A sum of squares for a Heisenberg magnet on a wheel with six spokes

Site i has spin sᵢ and spin vector Sᵢ (ħ = 1). Enclose the lowest eigenvalue E₀ of
  H = S₁·S₂ + S₁·S₆ + 3S₁·S₇ + S₂·S₃ + 3S₂·S₇ + S₃·S₄ + 3S₃·S₇ + S₄·S₅ + 3S₄·S₇ + S₅·S₆ + 3S₅·S₇ + 3S₆·S₇, with all spins 1/2

Bounds are rounded outwards (lower ones down, upper ones up). Percentages come from the rounded numbers as printed.

The aim is to write the energy as a constant plus squares A†A, whose means cannot be negative. Write [i j] for 4Sᵢ·Sⱼ. For spins ½, [i j]² = 3 − 2[i j] and [i j][j k] + [j k][i j] = 2[i k]. H is unchanged by the site permutations (1 2 3 4 5 6) and (1 3)(4 6). Average the ground state over the group that these generate, and write ≃ between operators that then have equal means. Let K = 4H ≃ 6[1 2] + 18[1 7], and take
  A₁ = 8 − 3[1 4] − 3[2 4] + [3 4] + 2[4 5] − 5[4 6]
    A₁² = 208 − 66[1 4] − 66[2 4] + 14[3 4] + 24[4 5] − 130[4 6] + 18[1 2] − 6[1 3] − 12[1 5] + 30[1 6] − 6[2 3] − 12[2 5] + 30[2 6] + 4[3 5] − 10[3 6] − 20[5 6] ≃ 208 − 88[1 4] − 180[1 3] + 60[1 2]
  A₂ = 5 + [1 7] + [2 7] + [3 7] + [4 7] + [5 7] + [6 7]
    A₂² = 43 + 8[1 7] + 8[2 7] + 8[3 7] + 8[4 7] + 8[5 7] + 8[6 7] + 2[1 2] + 2[1 3] + 2[1 4] + 2[1 5] + 2[1 6] + 2[2 3] + 2[2 4] + 2[2 5] + 2[2 6] + 2[3 4] + 2[3 5] + 2[3 6] + 2[4 5] + 2[4 6] + 2[5 6] ≃ 43 + 48[1 7] + 12[1 2] + 12[1 3] + 6[1 4]
Let W = A₁² + 15A₂², and compare it with the energy term by term:
operator | coefficient in W | in 40K
[1 2] | 60 + 15·12 = 240 | 240
[1 7] | 15·48 = 720 | 720
[1 4] | −88 + 15·6 = 2 | 0
[1 3] | −180 + 15·12 = 0 | 0
1 | 208 + 15·43 = 853 | 0
So 40K ≃ W − 853 − 2[1 4]. As ⟨W⟩ ≥ 0 and each bracket is −3 or 1, 4E₀ ≥ (−853 − 2)/40 = −171/8 = −21.375.

For an upper bound, take 5a − 3b + 2c + d, where a = (1,2)(3,7)(4,5), b = (1,2)(3,6)(4,7), c = (2,7)(3,6)(4,5), d = (1,3)(2,6)(5,7) are products of singlets (↑↓ − ↓↑)/√2, with the free spin up. Between two of them, Sᵢ·Sⱼ is −3/4 or 3/4 times the overlap if their bonds link i to j in an odd or even number of steps, and otherwise 0. So
  ⟨a|H|a⟩ = (3/4)(−1 − 3 − 1) = −15/4
  ⟨a|b⟩ = 1/4, ⟨a|H|b⟩ = (3/16)(−1 + 1 − 3 − 1 − 3 + 1 + 3 + 3) = 0
  ⟨a|c⟩ = −1/4, ⟨a|H|c⟩ = (−3/16)(−1 + 1 + 3 + 1 − 3 − 3 − 1 + 3) = 0
  ⟨a|d⟩ = −1/8, ⟨a|H|d⟩ = (−3/32)(−1 + 1 + 3 + 1 − 3 − 1 − 3 − 1 + 3 − 1 − 3 + 3) = 3/16
  ⟨b|H|b⟩ = (3/4)(−1 − 3) = −3
  ⟨b|c⟩ = −1/4, ⟨b|H|c⟩ = (−3/16)(−1 + 3 − 3 − 1 − 3 + 3) = 3/8
  ⟨b|d⟩ = 1/4, ⟨b|H|d⟩ = (3/16)(−1 + 1 + 1 + 1 − 3 − 3) = −3/4
  ⟨c|H|c⟩ = (3/4)(−3 − 1) = −3
  ⟨c|d⟩ = 1/8, ⟨c|H|d⟩ = (3/32)(−1 + 1 + 3 + 1 − 3 − 1 − 3 − 1 + 3 − 1 − 3 + 3) = −3/16
  ⟨d|H|d⟩ = (3/4)(−3) = −9/4
and ⟨H⟩ = [25·(−15/4) + 10·(3/16) + 9·(−3) − 12·(3/8) − 6·(−3/4) + 4·(−3) + 4·(−3/16) − 9/4]/[25 − 30·(1/4) + 20·(−1/4) + 10·(−1/8) + 9 − 12·(−1/4) − 6·(1/4) + 4 + 4·(1/8) + 1] = −1071/218 ≤ −4.9128.

Hence −5.3438 ≤ E₀ ≤ −4.9128, a gap of 8.8% of the trial energy's depth below the spectrum's mean (at 0). Numerically (uncertified) E₀ ≈ −5.1180, so the lower bound has 52% of the slack.